Delsarte–Yudin and Cohn–Woo three-point bounds for 62 particles on the sphere S¹⁵ with the logarithmic repulsion −ln r

N = 62 classical particles lie on the unit sphere in ℝ¹⁶, and r is the chord between two. The energy E sums −ln r over all 1891 pairs, and E₀ is its minimum.

Bounds are rounded outwards (lower ones down, upper ones up). The percentages that pairs and triples leave or close come from the printed bounds, and shares of the slack are rounded so that they add up.

With t = x·y = 1 − r²/2, a pair has f(t) = −½ ln(2 − 2t). The zonal polynomials of S¹⁵ are P₁ = t, P₂ = (16t² − 1)/15, P₃ = (6t³ − t)/5, P₄ = (120t⁴ − 36t² + 1)/85, … By the addition theorem, each structure factor S_k = 1 + (1/31) Σ_pairs P_k(t) is a sum of squares. For h = Σ c_k P_k,
E = 1922 c₀ − 31 h(1) + Σ_pairs (f − h) + 31 Σ_(k≥1) c_k S_k,
so E₀ ≥ 1922 c₀ − 31 h(1) if h ≤ f and c₁, c₂, … ≥ 0.

Where should h touch f? The uniform moments are ⟨t^j⟩ = 0, 1/16, 0, 1/96, … If S₁ to S_m vanished, a particle's 61 partners would have Σ t^j = 62⟨t^j⟩ − 1 = −1, 23/8, −1, −17/48, … up to j = m. Rule m, the Gauss or Radau quadrature for these sums, puts w partners at each root t of a polynomial. As f's derivatives are nonnegative, its Hermite interpolant there is an h ≤ f. Each has c_k ≥ 0, and proves E₀ ≥ 31 Σ w f. The last column is the rule's own 1 + Σ w P_(m+1)(t), which no real configuration can make negative. All entries are calculated from the unrounded t and w.
m | polynomial | t (w) | f(t) | lower bound | S_(m+1)
1 | 61t + 1 | −0.016 (61) | −0.3547 | −670.8 | −3.0
2 | (t + 1)(32t − 1) | −1 (2.82), 1/32 (58.18) | −0.6931, −0.3307 | −657.02 | −2.2
3 | 24t² + 8t − 1 | −0.430 (13.11), 0.097 (47.89) | −0.5255, −0.2956 | −652.441 | 1.1
At m = 4 the rule needs w = −7.8 at t = −1. Rule 3 has S₅ = 1.4, S₆ = 0.91, S₇ = 0.88, S₈ = 1.0, S₉ = 1.0, and nothing negative up to k = 16, so by duality those degrees add nothing.

For an explicit h of degree 3, round the nodes to −0.4, −0.4, 0.1, 0.1 (doubled where h is tangent). Calculated unrounded and shown to 6 decimals, f's divided differences are
order 0: −0.51481, −0.51481, −0.293893, −0.293893
order 1: 0.357143, 0.441833, 0.555556
order 2: 0.16938, 0.227446
order 3: 0.116132
h = −0.51481 + 0.357143(t + 0.4) + 0.16938(t + 0.4)² + 0.116132(t + 0.4)²(t − 0.1)
= −0.34671 + 0.501937t + 0.250672t² + 0.116132t³
= −0.331043 + 0.521292 P₁ + 0.235005 P₂ + 0.096776 P₃.
Here f − h = (t + 0.4)²(t − 0.1)² f⁽⁴⁾(ξ)/24 ≥ 0, h(1) = 0.52203 and E₀ ≥ −652.45.

Could real particles follow rule 3? Call its shells A, B. The polynomials ℓ_a = Σ ℓ_ak P_k that are 1 on shell a and 0 on the others are 0.1838 − 1.8974 P₁, 0.8162 + 1.8974 P₁. Sums of their products would be uniform averages, so a pair in shell c, at t, would carry 62 Σ ℓ_ak ℓ_bk P_k(t)/n_k − ℓ_a(1)δ_bc − ℓ_b(1)δ_ac triangles with the other sides a and b, where n_k = 1, 16 counts harmonics. The table uses the unrounded t and ℓ.
ab on c | Gram determinant | count
AA on A | 0.286 | −0.48
AB on A | 0.656 | 12.588
BB on A | 0.788 | 35.305
AA on B | 0.656 | 3.445
AB on B | 0.788 | 9.662
BB on B | 0.974 | 37.23
The count is negative for AA on A. About one particle, each of its B partners would see others at azimuthal cosines −0.444 (×9.662), 0.088 (×37.23), so (from the unrounded values) their structure factors on S¹⁴ would start 0, 0, 0.22, 1.17, 1.33, 0.9.

For three distinct particles x, y, z let u = x·y, v = x·z, p = y·z − uv and q = (1 − u²)(1 − v²). The zonal polynomials of the azimuths about x become Q₀ = 1, Q₁ = p, Q₂ = (15p² − q)/14, Q₃ = (17p³ − 3pq)/14, Q₄ = (323p⁴ − 102p²q + 3q²)/224, Q₅ = (399p⁵ − 190p³q + 15pq²)/224, … Averaged over triples, M_k[i, j] = 60⟨u^i v^j Q_k⟩ + ⟨u^(i+j) (1 − u²)^k⟩ is positive semidefinite, by the same addition theorem, and the Gram determinant requires q ≥ p². A semidefinite program adds this up to total degree D, and interval arithmetic verifies its bound.
D | moments | nearest shells t (w) with w > 0.06, uncertified | lower bound | seconds
6 | 22 | −0.43 (13), −0.03 (1.3), 0.1 (46.7) | −652.426 | 0.1
8 | 40 | −0.47 (8.8), −0.3 (5.1), 0.1 (46.9), 0.39 (0.2) | −652.334 | 0.5
10 | 66 | −0.53 (1.8), −0.44 (9.5), −0.004 (17.2), 0.13 (32.5) | −652.306 | 1.0
12 | 101 | −0.65 (0.2), −0.45 (10.8), −0.07 (6.3), 0.07 (26.3), 0.15 (17.4) | −652.297 | 3.6
14 | 146 | −0.49 (6.4), −0.38 (5.2), 0.01 (19.2), 0.13 (30), 0.3 (0.1) | −652.293 | 8.1
16 | 203 | −0.51 (5.3), −0.39 (6.1), −0.13 (2.2), 0.04 (22.7), 0.14 (24.7) | −652.287 | 23

The best of 885 numerical descents has, numerically, 12 kinds of site, with t from −0.718 to 0.287. Its verified energy gives −652.287 ≤ E₀ ≤ −652.045. Random positions average −622.81, so the correlation energy (the amount that the upper bound saves) is 29.24. Pairs alone leave 1.4% of the correlation energy. Triples close 3.8% of that at D = 6, 27.0% at D = 8, 34.1% at D = 10, 36.4% at D = 12, 37.4% at D = 14 and 38.9% at D = 16, leaving 0.83%.

At D = 8 the gain over pairs (uncertified) falls to 55% without M₀, 19% without M₁ and 43% without M₂. It stays above 95% without any one of q ≥ p², M₃ and M₄. At D = 16, S₁ to S₅ are 0, 0.00040, 0.00067, 1.2, 1.3 in the relaxed optimum (where 0 means under 10⁻⁴) and 0, 0.0021, 0.0065, 1.4, 1.2 in the trial. On the trial, the certificate's slack comes from penalized triangles (69%), M₃ (17%), M₂ (10%) and smaller terms (4%). No pair's slack can exceed the gap, so interval bounds on it show that a ground state has every r ≥ 0.16.